Electrons at fillings 2/11, 1/3 and 1/2 of a Landau level that is 90% n = 1 and 10% n = 0, between two metal gates

Spin-polarized electrons on the infinite plane are confined to a Landau level that is 90% n = 1 and 10% n = 0, with ν particles per flux quantum. Lengths are in magnetic lengths ℓ, and energies in e²/ℓ. Metal planes lie at distance 1 on both sides. The pair potential is v(r) = Σⱼ (−1)ʲ/√(r² + 4j²), summed over all integers j, with transform v̂(k) = 2π tanh(k)/k. The level's form factor is F = 1 − (9/20)x, with x = k². We bound ε, the least interaction energy per particle less the uniform mean field, in this projected model.

Bounds are rounded outwards: lower ones and their terms down, and upper ones (the trial states' energies) up. Gaps and percentages come from the printed numbers.

The guiding centres Rⱼ have a structure factor s = ⟨|Σⱼ exp(ik·Rⱼ)|²⟩/N ≥ 0, averaged over angles and without the mean density's peak. Write x = k² and [f] = ∫s f exp(−x/2) dx. A particle has on average aₘ = 2ν − 2(−1)ᵐ + [Lₘ] ≥ 0 partners of relative angular momentum m, with Laguerre's Lₘ(x). The statistics make aₘ = 0 for even m. With U = (1 − (9/20)x)² v̂/(4π), ε = ε₀ + [U]/2, where ε₀ = −½∫U exp(−x/2) dx = −0.223459, rounded down. Since s ≥ 0, any W ≤ U has [W] ≤ [U]. A certificate is a W whose moment the constraints bound from below. Interval arithmetic proves each inequality for all x > 0.

Those are the pair constraints. For three-fermion operators O, ⟨O†O + OO†⟩ ≥ 0 gives matrix conditions on the same unknowns. T2 is for a pair with odd m and a hole with angular momentum j about it, up to some m + j. Its diagonal is aₘ/4 + [ψ] ≥ 1, where ψ = 2(i!/(i + l)!) xˡ Lᵢ⁽ˡ⁾(x)² exp(−x/2), i = min(m, j) and l = |m − j|. T1 is for three particles, up to some total angular momentum, and starts with 3a₁ + a₃ ≥ 16 − 16/(3ν).

ν = 2/11.
W = 0.16L₀ + 0.057L₁ + 0.096L₂ + 0.018L₃ = 0.331 − 0.303x + 0.15x²/2 − 0.018x³/6 ≤ U

x | 0.5 | 1 | 1.7 | 4 | 7.5 | 10 | 15
U | 0.2586 | 0.1152 | 0.0183 | 0.1542 | 1.021 | 1.930 | 4.265
W | 0.1979 | 0.1000 | 0.0179 | 0.1270 | 1.012 | 1.801 | 2.536

So [W] = 0.362 − 0.662ν + 0.057a₁ + 0.018a₃, and ε ≥ −0.223459 + 0.120818 = −0.102641.

ν = 1/3. Use T2 for m = 1 and j = 2, with ψ = x(2 − x)² exp(−x/2). The optimum with pair constraints alone violates it, with a₁/4 + [ψ] = 0.767.
W = 0.1058L₀ + 0.029L₁ + 0.0726L₂ + 0.0059L₃ + 0.022ψ = 0.2133 − 0.1919x + 0.0903x²/2 − 0.0059x³/6 + 0.022ψ ≤ U

x | 0.5 | 1 | 2.3 | 4 | 5.4 | 7 | 12.1
U | 0.2586 | 0.1152 | 0.0004 | 0.1542 | 0.4316 | 0.8648 | 2.835
W | 0.1478 | 0.0789 | 0.0003 | 0.1528 | 0.4311 | 0.8613 | 2.824

So [W] = 0.309 − 0.4266ν + 0.0235a₁ + 0.0059a₃ + 0.022(a₁/4 + [ψ] − 1), and ε ≥ −0.22346 + 0.08340 = −0.14006.

ν = 1/2. Use T2 for m = 1 and j = 2, with ψ = x(2 − x)² exp(−x/2). The optimum with pair constraints alone violates it, with a₁/4 + [ψ] = 0.758.
W = 0.128L₀ + 0.03775L₁ + 0.084L₂ + 0.012L₃ + 0.007ψ = 0.26175 − 0.24175x + 0.12x²/2 − 0.012x³/6 + 0.007ψ ≤ U

x | 0.5 | 1 | 2.1 | 4 | 7.5 | 10 | 15
U | 0.2586 | 0.1152 | 0.0009 | 0.1542 | 1.021 | 1.930 | 4.265
W | 0.1618 | 0.0822 | 0.0002 | 0.1419 | 1.017 | 1.874 | 3.395

So [W] = 0.13375 + 0.007(a₁/4 + [ψ] − 1) + 0.012(3a₁ + a₃ − 16/3), and ε ≥ −0.22346 + 0.06687 = −0.15659.

Upper bounds come from Hartree–Fock states. Uniform occupation gives νε₀, and each density wave adds its direct energy less its exchange. Laughlin's 1/p state has aₘ = 0 for m < p, so its energy is at most the largest that the constraints then allow. Each crystal starts as named and is iterated towards self-consistency, which changes its pattern where marked.

State | ν = 2/11 | ν = 1/3 | ν = 1/2
uniform occupation | −0.04062 | −0.0744 | −0.1117
stripes | −0.07434 (period 4.9) | −0.1111 (period 4.5) | −0.1408 (period 4.5)
triangular Wigner crystal | −0.08538 | −0.1181 | −0.1390
triangular crystal of 2-particle bubbles | −0.07820 (relaxed to a honeycomb) | −0.1059 | −0.1415
Laughlin fluid | −0.07527 (1/5 with quasiholes) | −0.1001 (1/3) | –
triangular crystal of 3-particle bubbles | – | −0.0837 | −0.1345
domains of Laughlin's 1/3 and 2/3 | – | – | −0.1134

Optimized lower bounds follow, first from the pair constraints up to a given m, and last with one group of them left out.

Constraints | ν = 2/11 | ν = 1/3 | ν = 1/2 | Time
s ≥ 0 alone | −0.22346 | −0.2235 | −0.2235 | –
m ≤ 1 | −0.22346 | −0.2235 | −0.2235 | 0.03 s
m ≤ 3 | −0.10139 | −0.1432 | −0.1674 | 0.04 s
m ≤ 5 | −0.09101 | −0.1432 | −0.1636 | 0.04 s
m ≤ 7 | −0.08951 | −0.1432 | −0.1636 | 0.06 s
m ≤ 11 | −0.08937 | −0.1415 | −0.1622 | 0.06 s
m ≤ 15 | −0.08934 | −0.1408 | −0.1620 | 0.08 s
m ≤ 19 | −0.08930 | −0.1408 | −0.1619 | 0.09 s
pairs and T1 to 15 | −0.08930 | −0.1408 | −0.1528 | 0.2 s
pairs and T2 to 4 | −0.08930 | −0.1378 | −0.1603 | 0.1 s
pairs and T2 to 10 | −0.08927 | −0.1297 | −0.1532 | 0.2 s
pairs and T1 to 15 and T2 to 16 | −0.08908 | −0.1290 | −0.1509 | 0.8 s
m ≤ 19 without the statistics' zeros | −0.08934 | −0.1425 | −0.1672 | –
m ≤ 19 without aₘ ≥ 0 | −0.12271 | −0.1414 | −0.1619 | –

With gaps relative to the best trial state's gain over uniform occupation:
At ν = 2/11, −0.08908 ≤ ε ≤ −0.08538 (8.3%); T1 and T2 close 5.6% of the gap that pairs leave.
At ν = 1/3, −0.1290 ≤ ε ≤ −0.1181 (25%); T1 and T2 close 52% of the gap that pairs leave.
At ν = 1/2, −0.1509 ≤ ε ≤ −0.1415 (32%); T1 and T2 close 54% of the gap that pairs leave.

The first amplitudes at the relaxations' optima are uncertified, and 0 means under 0.0005.

m | 1 | 3 | 5 | 7
pseudopotential Vₘ | 0.0907 | 0.0370 | 0.00746 | 0.00206
ν = 2/11: aₘ with pair constraints | 0 | 0 | 0 | 0
with T1 and T2 | 0 | 0 | 0 | 0.55
in the best trial state | 0.01 | 0.09 | 0.46 | 1.09
ν = 1/3: aₘ with pair constraints | 0.12 | 0 | 5.11 | 1.18
with T1 and T2 | 0.04 | 1.33 | 2.55 | 1.45
in the best trial state | 0.28 | 1.40 | 2.08 | 1.52
ν = 1/2: aₘ with pair constraints | 1.19 | 0.69 | 5.02 | 1.89
with T1 and T2 | 1.33 | 1.35 | 2.76 | 2.31
in the best trial state | 1.45 | 1.64 | 2.27 | 2.47